Temple's bound with a proved gap for a 14-site piece of the square lattice in the Hubbard model

The sites, with one orbital each, lie on a square grid:

 1   2   3
 4       5   6   7   8
 9  10  11  12  13  14

The 17 nearest-neighbour bonds are 1–2–3, 5–6–7–8, 9–10–11–12–13–14, 1–4, 3–5, 4–9, 5–11, 6–12, 7–13 and 8–14. The Hamiltonian is H = −t Σ hᵢⱼ + U Σ nᵢ↑nᵢ↓, where hᵢⱼ = Σσ (c†ᵢσ cⱼσ + h.c.) hops along a bond. Here t = 1 and U = 4, so energies are in units of t.

With four electrons and total spin 0, this finite lattice model has 3,185 multiplets, with energies E₀ ≤ E₁ ≤ …. We bound E₀ from both sides, using only products of the Hamiltonian with vectors.

Bounds are rounded outwards: lower ones (including Temple's ρ) down, and upper ones (the mean energies) up. Differences and percentages come from the printed numbers.

Temple's inequality says that a state with mean energy m and variance σ² gives E₀ ≥ m − σ²/(ρ − m), provided that m < ρ ≤ E₁. It follows from ⟨(H − E₀)(H − ρ)⟩ ≥ 0. A Ritz value for E₁ is an upper bound, so it can't serve as ρ. But the repulsion is positive, so no level Eⱼ falls as U grows, and at U = 0 all are known. The one-electron levels are ±2.6996, ±2, ±1.6180, ±1.4605, ±0.7609, ±0.6180 and 0 (twice). Listing their occupations from the lowest up, the free singlets begin:

level | occupations | energy
E₀ | 22 | −9.3992
E₁ | 211 | −9.0172
E₂ | 2101 | −8.8597
E₃ | 202 | −8.6352
E₄ | 2011 | −8.4777
E₅ | 2002 | −8.3202

The free E₁ gives ρ = −9.018, but at U = 4 the best trial state has m = −8.727165, which is above it. So start from E₄ ≥ −8.478 and raise U in steps, with the start and the steps planned from the numerical low spectrum up to the final U. Eⱼ ≥ x means that at most j levels lie below x, so finding i of them in a window under x leaves at most j − i below the window, there and at all larger U. Residuals verify each value to 10⁻⁴ (0.07 s in all, without the planning).

U | known | eigenvalues found below that | conclusion
0.45 | E₄ ≥ −8.478 | −8.4938 | E₃ ≥ −8.494
1.2 | E₃ ≥ −8.494 | −8.5014 | E₂ ≥ −8.502
1.7 | E₂ ≥ −8.502 | −8.51592 | E₁ ≥ −8.517

So ρ = −8.517 is valid at U = 4, whereas such a chain from E₂ or E₃ is estimated to end near −8.87 or −8.66. The trial states are Lanczos vectors grown from the free ground singlet, which has Σ⟨nᵢ↑nᵢ↓⟩ = 2×0.0072 + 2×0.0078 + 2×0.0112 + 2×0.0375 + 2×0.0298 + 2×0.0498 + 2×0.0173 = 0.3212, and so m ≈ −9.3992 + 4×0.3212. The tridiagonal matrix begins with −8.11, 0.18, 1.32, 4.47, 0.57 on its diagonal and 2.03, 3.19, 6.61, 5.40 beside it. Lehmann's bound is Temple's for the vector of the same Krylov space that makes it highest. Widths are shares of the 0.613 that m gains in all.

Lanczos steps | m ≥ E₀ | σ² | ρ − m | Temple | width | Lehmann | width
0 | −8.114 | 4.12 | −0.403 | no bound | – | no bound | –
1 | −8.5845 | 0.519 | 0.0675 | −16.3 | 1259% | −15.9 | 1193%
2 | −8.6427 | 0.283 | 0.1257 | −10.90 | 368% | −10.14 | 244%
3 | −8.676 | 0.118 | 0.159 | −9.42 | 121% | −9.14 | 76%
4 | −8.697 | 0.0923 | 0.180 | −9.21 | 84% | −8.93 | 38%
6 | −8.7188 | 0.0239 | 0.2018 | −8.84 | 20% | −8.775 | 9.2%
8 | −8.724 | 0.00754 | 0.207 | −8.761 | 6.0% | −8.740 | 2.6%
10 | −8.7262 | 0.00284 | 0.2092 | −8.740 | 2.3% | −8.7315 | 0.86%
12 | −8.7269 | 0.000891 | 0.2099 | −8.7312 | 0.70% | −8.7286 | 0.28%
15 | −8.72714 | 0.000069 | 0.21014 | −8.72747 | 0.054% | −8.72733 | 0.031%
20 | −8.727165 | 0.0000032 | 0.210165 | −8.727181 | 0.0026% | −8.727172 | 0.0011%

Taking E₀ ≈ −8.727165, after six steps the upper bound is off by 0.0084 and Temple's by 0.11. The inequality allows the admixed states to sit at ρ, 0.210 above E₀, while their typical excitation energy σ²/(m − E₀) is 0.0239/0.0084 ≈ 2.8. The numerical E₁ ≈ −8.160 in place of ρ would narrow Temple's last bracket by a factor of 2.70. Temple's last bound is −8.727181, and Lehmann's best gives −8.727172 ≤ E₀ ≤ −8.727165. This singlet is nondegenerate, with the next at least 0.210165 higher.